A quantum Hall bilayer at total filling 2/3 of graphene's N = 3 Landau level, with bare Coulomb repulsion

Spin-polarized electrons, half in each of two infinite planes, are confined to graphene's N = 3 Landau level, at total filling ν = 2/3, with no tunnelling. Lengths are in magnetic lengths ℓ, and energies in e²/ℓ. The pair potential is v(r) = 1/r, with transform v̂(k) = 2π/k. The level's form factor is F = 1 − (5/4)x + (1/4)x² − (1/96)x³, with x = k². Between the layers it is v_o = v(√(r² + d²)), for separations d = 0.4, 1.5 and 5. We bound ε, the least interaction energy per particle less the uniform mean field, in this projected model.

Bounds are rounded outwards: lower ones and their terms down, and upper ones (the trial states' energies) up. Gaps and percentages come from the printed numbers.

A particle has on average aₘ ≥ 0 partners of relative angular momentum m in its own layer, and bₘ ≥ 0 in the other. The guiding centres Rⱼ have three nonnegative structure factors s = ⟨|Σⱼσⱼ exp(ik·Rⱼ)|²⟩/N, averaged over angles. In s₊, σ = 1 and the mean density's peak is removed; in s₋, σ = ±1 by layer; and in sₓ, σ flips the layer. With [f] = ∫s f exp(−x/2) dx, x = k² and Laguerre's Lₘ(x),

aₘ = 2/3 − 2(−1)ᵐ + ([Lₘ]₊ + [Lₘ]₋)/2, bₘ = 2/3 + ([Lₘ]₊ − [Lₘ]₋)/2, [Lₘ]ₓ = (−1)ᵐ(2 − bₘ).

The last relation holds because swapping a pair's labels is, by the statistics, swapping its positions. Likewise aₘ = 0 for even m. With U_± = F²(v̂ ± v̂_o)/(8π), ε = ε₀ + ([U₊]₊ + [U₋]₋)/2, where ε₀ = −½∫(U₊ + U₋) exp(−x/2) dx = −0.31517, rounded down. Since s ≥ 0, any W ≤ U has [W] ≤ [U], and any Y ≥ 0 has [Y] ≥ 0. A certificate is a W whose moment the constraints bound from below. Interval arithmetic proves each inequality for all x > 0.

d = 0.4.
W₊ = 0.01894L₀ − 0.000005L₁ + 0.008795L₂ + 0.00359L₃ + 0.01017L₄ + 0.00959L₅ + 0.00493L₆ + 0.00043L₇ = 0.05644 − 0.149575x + 0.259465x²/2 − 0.25382x³/6 + 0.14712x⁴/24 − 0.0482x⁵/120 + 0.00794x⁶/720 − 0.00043x⁷/5040 ≤ U₊
W₋ = 0.01848L₀ + 0.000005L₁ + 0.008795L₂ + 0.00361L₃ + 0.01004L₄ + 0.00959L₅ + 0.00492L₆ + 0.00044L₇ = 0.05588 − 0.149135x + 0.258805x²/2 − 0.25347x³/6 + 0.14719x⁴/24 − 0.04835x⁵/120 + 0.008x⁶/720 − 0.00044x⁷/5040 ≤ U₋
Y = 0.00002L₀ − 0.00001L₁ + 0.00002L₂ − 0.00002L₃ + 0.00001L₄ − 0.00001L₇ = 0.00001 + 0.00006x − 0.00019x²/2 + 0.00033x³/6 − 0.00034x⁴/24 + 0.00021x⁵/120 − 0.00007x⁶/720 + 0.00001x⁷/5040 ≥ 0

x | 0.5 | 1 | 1.2 | 1.9 | 4 | 5.5 | 5.6 | 5.7
U₊ | 0.1180 | 0.00005 | 0.0094 | 0.0846 | 0.0805 | 0.0003 | 0.00002 | 0.0007
W₊ | 0.0092 | 0.00003 | 0.0024 | 0.0209 | 0.0282 | 0.00004 | −0.0001 | 0.0002
U₋ | 0.0166 | 9×10⁻⁶ | 0.0020 | 0.0227 | 0.0306 | 0.0001 | 7×10⁻⁶ | 0.0003
W₋ | 0.0088 | −0.0004 | 0.0020 | 0.0204 | 0.0276 | 8×10⁻⁶ | −0.0001 | 0.0002
Y | 0.00002 | 0.00002 | 0.00001 | 0.00001 | 0.00005 | 0.0001 | 0.0001 | 0.0001

So [W₊]₊ + [W₋]₋ − [Y]ₓ = 0.11546 − 0.11288ν + 0.00048b₀ + 0.00002b₂ + 0.0072a₃ + 0.00014b₄ + 0.01918a₅ + 0.00001b₆ + 0.00087a₇, and ε ≥ −0.31517 + 0.02010 = −0.29507.

d = 1.5.
W₊ = 0.0285L₀ + 0.0125L₂ + 0.0065L₃ + 0.015L₄ + 0.0145L₅ + 0.0075L₆ + 0.001L₇ = 0.0855 − 0.229x + 0.4005x²/2 − 0.3965x³/6 + 0.235x⁴/24 − 0.0805x⁵/120 + 0.0145x⁶/720 − 0.001x⁷/5040 ≤ U₊
W₋ = W₊ ≤ U₋

x | 0.5 | 1 | 1.1 | 1.8 | 4 | 5.4 | 5.5 | 7
U₊ | 0.09056 | 0.00003 | 0.00215 | 0.05297 | 0.05832 | 0.00111 | 0.00023 | 0.08275
W₊ | 0.01339 | −0.00019 | 0.00124 | 0.02750 | 0.04314 | 0.00090 | −0.00001 | 0.06918
U₋ | 0.04398 | 0.00002 | 0.00141 | 0.04048 | 0.05279 | 0.00105 | 0.00021 | 0.07968

So [W₊]₊ + [W₋]₋ = 0.166 − 0.171ν + 0.013a₃ + 0.029a₅ + 0.002a₇, and ε ≥ −0.3152 + 0.0260 = −0.2892.

d = 5.
W₊ = 0.02897L₀ − 0.000005L₁ + 0.012725L₂ + 0.00639L₃ + 0.01528L₄ + 0.014655L₅ + 0.0077L₆ + 0.00117L₇ = 0.086885 − 0.2334x + 0.410195x²/2 − 0.40901x³/6 + 0.245005x⁴/24 − 0.085425x⁵/120 + 0.01589x⁶/720 − 0.00117x⁷/5040 ≤ U₊
W₋ = 0.02899L₀ + 0.000005L₁ + 0.012735L₂ + 0.0064L₃ + 0.01529L₄ + 0.014665L₅ + 0.00771L₆ + 0.00118L₇ = 0.086975 − 0.23368x + 0.410755x²/2 − 0.40971x³/6 + 0.245565x⁴/24 − 0.085705x⁵/120 + 0.01597x⁶/720 − 0.00118x⁷/5040 ≤ U₋
Y = 0.00002L₀ − 0.00001L₁ + 0.00001L₂ − 0.00001L₃ + 0.00001L₄ − 0.00001L₅ + 0.00001L₆ − 0.00001L₇ = 0.00001 + 0.00004x − 0.00012x²/2 + 0.00022x³/6 − 0.00024x⁴/24 + 0.00016x⁵/120 − 0.00006x⁶/720 + 0.00001x⁷/5040 ≥ 0

x | 0.5 | 1 | 1.6 | 4 | 5.5 | 6.5 | 11.7 | 15
U₊ | 0.06923 | 0.00003 | 0.03210 | 0.05556 | 0.00022 | 0.03263 | 1.120 | 0.7217
W₊ | 0.01355 | −0.00007 | 0.01908 | 0.04309 | 0.00013 | 0.02814 | 1.119 | 0.6130
U₋ | 0.06531 | 0.00003 | 0.03199 | 0.05555 | 0.00022 | 0.03263 | 1.120 | 0.7217
W₋ | 0.01356 | −0.00007 | 0.01909 | 0.04308 | 0.00012 | 0.02819 | 1.118 | 0.6142
Y | 0.00002 | 0.00002 | 0.00002 | 0.00005 | 0.00007 | 0.00011 | 0.00171 | 0.00690

So [W₊]₊ + [W₋]₋ − [Y]ₓ = 0.1697 − 0.17377ν + 0.01279a₃ + 0.02932a₅ + 0.00235a₇, and ε ≥ −0.3152 + 0.0269 = −0.2883.

Upper bounds come from Hartree–Fock states. In a coherent one every electron is in the layers' even superposition, and in a staggered one each layer has its own shifted copy of the pattern.

State | d = 0.4 | d = 1.5 | d = 5
coherent uniform occupation | −0.1865 | −0.159 | −0.133
coherent stripes | −0.2531 (period 6.6) | −0.219 (period 6.6) | −0.181 (period 6.6)
coherent triangular Wigner crystal | −0.2415 (of holes) | −0.211 (of holes) | −0.173 (of holes)
coherent triangular crystal of 2-particle bubbles | −0.2546 (of holes) | −0.220 (of holes) | −0.182 (of holes)
coherent triangular crystal of 3-particle bubbles | −0.2573 (of holes) | −0.222 (of holes) | −0.184 (of holes)
coherent triangular crystal of 4-particle bubbles | −0.2489 (of holes) | −0.216 (of holes) | −0.179 (of holes)
coherent triangular crystal of 5-particle bubbles | −0.2358 (of holes) | −0.205 (of holes) | −0.171 (of holes)
staggered stripes | −0.2445 (period 6.8) | −0.245 (period 6.6) | −0.245 (period 6.6)
staggered triangular Wigner crystal | −0.2210 | −0.214 | −0.213
staggered square Wigner crystal | −0.2308 | −0.222 | −0.220
staggered square crystal of 2-particle bubbles | −0.2450 | −0.246 | −0.247

Optimized lower bounds follow, first from the pair constraints up to a given m, and last with one group of them left out.

Constraints | d = 0.4 | d = 1.5 | d = 5 | Time
s ≥ 0 alone | −0.3152 | −0.316 | −0.316 | –
m ≤ 1 | −0.3152 | −0.316 | −0.316 | 0.2 s
m ≤ 3 | −0.3152 | −0.316 | −0.316 | 0.3 s
m ≤ 5 | −0.3072 | −0.306 | −0.306 | 0.3 s
m ≤ 7 | −0.2950 | −0.289 | −0.289 | 0.3 s
m ≤ 11 | −0.2941 | −0.289 | −0.289 | 0.6 s
m ≤ 15 | −0.2940 | −0.289 | −0.288 | 0.7 s
m ≤ 19 | −0.2940 | −0.289 | −0.288 | 0.9 s
m ≤ 19 without the statistics' zeros | −0.2943 | −0.289 | −0.288 | –
m ≤ 18 without aₘ ≥ 0 | −0.3139 | −0.314 | −0.314 | –
m ≤ 19 without bₘ ≥ 0 | −0.2947 | −0.289 | −0.288 | –
m ≤ 19 without sₓ ≥ 0 | −0.2940 | −0.289 | −0.288 | –

With gaps relative to the best trial energy:
At d = 0.4, −0.2940 ≤ ε ≤ −0.2573 (14%).
At d = 1.5, −0.289 ≤ ε ≤ −0.246 (17%).
At d = 5, −0.288 ≤ ε ≤ −0.247 (17%).

The first amplitudes at the relaxations' optima are uncertified, and 0 means under 0.0005.

m | 0 | 1 | 2 | 3 | 4 | 5 | 6 | 7
pseudopotential Vₘ in a layer | 0.470 | 0.349 | 0.345 | 0.310 | 0.306 | 0.282 | 0.247 | 0.214
d = 0.4, Vₘ across | 0.413 | 0.336 | 0.317 | 0.293 | 0.278 | 0.257 | 0.233 | 0.210
d = 0.4, aₘ | 0 | 1.57 | 0 | 0 | 0 | 0 | 0 | 0.67
d = 0.4, bₘ | 0 | 1.05 | 0 | 2.81 | 0 | 0 | 1.57 | 1.78
d = 1.5, Vₘ across | 0.309 | 0.279 | 0.260 | 0.243 | 0.228 | 0.214 | 0.201 | 0.189
d = 1.5, aₘ | 0 | 1.61 | 0 | 0 | 0 | 0 | 0 | 0
d = 1.5, bₘ | 0 | 0.59 | 0.68 | 2.61 | 0 | 0 | 1.87 | 1.28
d = 5, Vₘ across | 0.165 | 0.159 | 0.153 | 0.148 | 0.143 | 0.139 | 0.135 | 0.131
d = 5, aₘ | 0 | 1.61 | 0 | 0 | 0 | 0 | 0 | 0
d = 5, bₘ | 0 | 0.06 | 1.65 | 1.99 | 0.08 | 1.15 | 0 | 1.44